Onsager's lower bound for Yb¹¹⁺

The ytterbium ion Yb¹¹⁺ has 59 electrons and a fixed nucleus, with H = Σᵢ(−½∇ᵢ² − 70/rᵢ) + W (continuum, nonrelativistic, atomic units), where W sums 1/rᵢⱼ over 1711 pairs. Bound its lowest energy E by replacing W with a one-electron potential.

Bounds are rounded outwards (lower ones down, upper ones up). Gaps and percentages come from the printed numbers.

The Hartree–Fock determinant [Kr] 4d¹⁰ 4f¹¹ 5s² ⁴I° gives E ≤ −13355. Its repulsion, 4646, is a spherical Hartree energy of 4916 less X = 270 for exchange and self-interaction. Dropping W leaves hydrogenic shells with 2, 8, 18 and 31 electrons, so E ≥ −70²(2/2 + 8/8 + 18/18 + 31/32) ≥ −19447.

Smear each electron into a unit cloud ∝ exp(−|x − xᵢ|²/s²). By Newton's theorem two clouds repel by at most 1/rᵢⱼ, and the 59 clouds minus any screening charge σ have positive Coulomb energy, a square that we drop. If σ is a sum of Gaussians with charges q and radii a,

W ≥ Σᵢu(rᵢ) − D,  u(r) = Σq erf(r/√(a² + s²))/r − 1/(√(2π)s),  D = ΣΣqq′/√(π(a² + a′²)).

The electrons are now independent, so E is at least the sum of the 59 lowest levels of −½∇² − 70/r + u, less D. One Gaussian, with q = 46.7, a = 0.21 and s = 0.064, makes u = 46.7 erf(r/√0.048196)/r − 1/(0.064√(2π)) and D = 46.7²/(0.21√(2π)) ≤ 4143.10. Sturm counts bound the levels from below, per electron: 1s² −2217.22, 2s² −392.06, 2p⁶ −388.40, 3s² −95.00, 3p⁶ −89.59, 3d¹⁰ −77.42, 4s² −39.11, 4p⁶ −36.56, 4d¹⁰ −31.35, 5s² −24.15, 4f¹¹ −23.84, so E ≥ −9972.32 − 4143.10 ≥ −14116.

Mean radii run from 0.022 to 1.1, so let each electron take, at each r, the allowed s that makes u largest. Each row refits the parameters (the first four rows start from the later ones), and its gap is measured from −13355.

Gaussians in σ | total charge | allowed widths | E ≥ | gap | gap/X | seconds
1 | 46.7 | 0.064 | −14116 | 761 | 2.82 | 0.7
4 | 58.7 | 0.053 | −13865 | 510 | 1.89 | 1
5 | 58.8 | 0.032, 0.1 | −13698 | 343 | 1.27 | 1
5 | 58.86 | 0.025, 0.057, 0.14 | −13653 | 298 | 1.10 | 1
1 | 46.6 | all | −13965 | 610 | 2.26 | 0.6
2 | 56.1 | all | −13647 | 292 | 1.08 | 0.6
3 | 58 | all | −13617 | 262 | 0.970 | 2
4 | 58.3 | all | −13614 | 259 | 0.959 | 3
5 | 58.8 | all | −13614 | 259 | 0.959 | 3

Of the first row's gap, more Gaussians alone remove 33%, free widths alone 20%, and both 66%.

With the single width 0.053, (q, a) = (5.4, 0.064), (16.3, 0.14), (21.4, 0.38), (15.6, 0.68) gives D ≤ 4553.99 and, per electron, the lower bounds 1s² −2175.83, 2s² −370.02, 2p⁶ −361.61, 3s² −92.54, 3p⁶ −86.46, 3d¹⁰ −72.60, 4s² −29.24, 4p⁶ −26.59, 4d¹⁰ −21.26, 5s² −15.24, 4f¹¹ −14.38, so E ≥ −9310.48 − 4553.99 ≥ −13865.

The last row's (q, a) = (1.7, 0.021), (5, 0.057), (14, 0.14), (19.7, 0.35), (18.4, 0.6) gives D ≤ 4864.42 (the unrounded sum of self-energies near 54.9, 175, 559, 442, 225 and cross terms near 158, 190, 108, 58.8, 523, 313, 172, 826, 472, 589). At a few radii, with one term for each Gaussian and the smeared electron's self-energy last, adding the terms as rounded:

r | best s | u(r) | screened charge 70 − ru
0.01 | 0.014 | 72 + 95 + 112 + 63 + 35 − 28 = 349 | 66.5
0.03 | 0.020 | 49 + 86 + 110 + 63 + 35 − 20 = 323 | 60.3
0.1 | 0.040 | 17.0 + 47.9 + 93.6 + 61.4 + 34.2 − 10.0 = 244.1 | 45.6
0.3 | 0.096 | 5.7 + 16.7 + 46.1 + 49.7 + 31.6 − 4.2 = 145.6 | 26.3
1 | 0.33 | 1.70 + 5.00 + 14.00 + 19.64 + 17.68 − 1.21 = 56.81 | 13.2
3 | 1.3 | 0.57 + 1.66 + 4.66 + 6.56 + 6.11 − 0.31 = 19.25 | 12.3

Its lowest levels, beside those of the bare nucleus:

subshell | electrons | −70²/2n² | level ≥ | running sum
1s | 2 | −2450 | −2115.96 | −4231.92
2s | 2 | −613 | −353.79 | −4939.50
2p | 6 | −613 | −340.02 | −6979.62
3s | 2 | −272 | −86.47 | −7152.56
3p | 6 | −272 | −79.91 | −7632.02
3d | 10 | −272 | −67.37 | −8305.72
4s | 2 | −153 | −23.46 | −8352.64
4p | 6 | −153 | −20.71 | −8476.90
4d | 10 | −153 | −15.60 | −8632.90
4f | 13 | −153 | −8.91 | −8748.73

So E ≥ −8748.73 − 4864.42 ≥ −13614, and the gap of 259 is 1.9% of the upper bound's size and 5.6% of the repulsion. Compared with the determinant, the lowest filling has 2 more in 4f, with 2 fewer in 5s. Deleting each Gaussian in turn, without refitting, costs 60, 250, 860, 611 and 273.

Evaluating each step in the determinant splits the gap (uncertified):

source | first row | last row
smearing | 314 | 112
square: clouds about their spherical mean | 199 | 143
square: that mean minus σ | 209 | 1
the rest: orbital relaxation, mesh and rounding | 39 | 3

The hole energy, u minus the potential of σ, stands in for exchange. Per electron:

orbital | ⟨r⟩ | s there | exchange | hole energy | ratio
1s | 0.022 | 0.017 | −24.4 | −37.2 | 1.5
2s | 0.092 | 0.038 | −9.95 | −17.3 | 1.7
2p | 0.078 | 0.034 | −9.87 | −19.2 | 1.9
3s | 0.23 | 0.076 | −4.90 | −8.88 | 1.8
3p | 0.22 | 0.073 | −4.75 | −9.33 | 2.0
3d | 0.20 | 0.068 | −4.57 | −9.81 | 2.1
4s | 0.52 | 0.15 | −2.48 | −4.51 | 1.8
4p | 0.53 | 0.16 | −2.31 | −4.48 | 1.9
4d | 0.55 | 0.16 | −2.01 | −4.30 | 2.1
4f | 0.61 | 0.18 | −1.59 | −3.76 | 2.4
5s | 1.1 | 0.38 | −0.619 | −1.77 | 2.9

Summed over the determinant's electrons, hole energies overshoot exchange by 26, 71, 88, 64 and 2.3 in shells n = 1, 2, 3, 4 and 5. The gap is 32 times the 5s orbital's binding energy, 8.20, far too coarse for ionization energies.